Temple's inequality by Wick ordering in two dimensions

(a) A particle in two dimensions has H = −∇² + V with V = x⁴/10 + 2y⁴ − x²y/10 + y² (ħ²/2m = 1). E₀ is its lowest energy. Enclose E₀ from the mean and variance of H in a Gaussian.
(b) As in (a), with V = x⁴/10 + 2y⁴ − x²y/10 + 4x² + y².

Bounds are rounded outwards (lower ones down, upper ones up), and energy variances are rounded up. Gaps and percentages come from the rounded numbers as printed.

(a) The ground state is unchanged by every reversal of coordinates that keeps V; let E₁ be the next such level. With V₀ = 4x²/9 + 16y²/9,
  V − V₀ = (1/10)(x² − y/2 − 20/9)² + 2(y² − 5/18)² + (37/120)(y − 40/111)² − 1375/1998
V₀'s first such excited state is the one that grows as x² times its Gaussian, at 2/3 + 4/3 + 4/3 + 4/3 = 14/3, so E₁ ≥ 14/3 − 1375/1998 > 39/10 = ρ. If E₁ ≥ ρ, then (H − E₀)(H − ρ) ≥ 0, so a state of mean energy η < ρ and variance σ² gives Temple's bounds η − σ²/(ρ − η) ≤ E₀ ≤ η.

If a Gaussian φ² gives x the variance α, the Wick powers :x²: = x² − α, :x³: = x³ − 3αx and :x⁴: = x⁴ − 6αx² + 3α² are orthogonal, with ⟨(:xⁿ:)²⟩ = n!αⁿ. Mixed powers are their products. In them, the constant term of Hφ/φ is η and the rest gives σ².

Take φ = e^(−x²/2 − y²), with variances (1/2, 1/4). Then
  Hφ/φ = x⁴/10 + 2y⁴ − x²y/10 − x² − 3y² + 3
    = (1/10):x⁴: + 2:y⁴: − (1/10):x²y: − (7/10):x²: − (1/20):y: + 11/5
  σ² = (1/10)²(3/2) + 2²(3/32) + (1/10)²(1/8) + (7/10)²(1/2) + (1/20)²(1/4) ≤ 0.637
with 59% of that from :y⁴:. So η = 11/5 and E₀ ≥ 11/5 − 0.637/(39/10 − 11/5) = 3103/1700 > 1.825.

Take φ = e^(−x²/3 − y²), with variances (3/4, 1/4). Then
  Hφ/φ = x⁴/10 + 2y⁴ − x²y/10 − 4x²/9 − 3y² + 8/3
    = (1/10):x⁴: + 2:y⁴: − (1/10):x²y: + (1/180):x²: − (3/40):y: + 1021/480
  σ² = (1/10)²(243/32) + 2²(3/32) + (1/10)²(9/32) + (1/180)²(9/8) + (3/40)²(1/4) ≤ 0.456
with 82% of that from :y⁴:. So η = 1021/480 and E₀ ≥ 1021/480 − 0.456/(39/10 − 1021/480) > 1.869.

So 1.869 ≤ E₀ ≤ 2.128, a gap of 12% of the zero-point energy. Numerically (uncertified) E₀ ≈ 2.0989. On the same scale the lower bounds 1.825 and 1.869 miss it by 13% and 11%, and the upper bounds 2.200 and 2.128 by 4.8% and 1.4%.

(b) With V₀ = 4x² + 4y²,
  V − V₀ = (1/10)(x² − y/2)² + 2(y² − 5/6)² + 37y²/120 − 25/18
V₀'s first such excited state is the one that grows as y times its Gaussian, at 2 + 2 + 4 = 8, so E₁ ≥ 8 − 25/18 > 33/5 = ρ.

Take φ = e^(−x² − y²), with variances (1/4, 1/4). Then
  Hφ/φ = x⁴/10 + 2y⁴ − x²y/10 − 3y² + 4
    = (1/10):x⁴: + 2:y⁴: − (1/10):x²y: + (3/20):x²: − (1/40):y: + 583/160
  σ² = (1/10)²(3/32) + 2²(3/32) + (1/10)²(1/32) + (3/20)²(1/8) + (1/40)²(1/4) ≤ 0.38
with 99% of that from :y⁴:. So η = 583/160 and E₀ ≥ 583/160 − 0.38/(33/5 − 583/160) > 3.515.

So 3.515 ≤ E₀ ≤ 3.644, a gap of 3.6% of the zero-point energy. Numerically (uncertified) E₀ ≈ 3.6258. On the same scale the lower bound misses it by 3.1%, and the upper by 0.50%.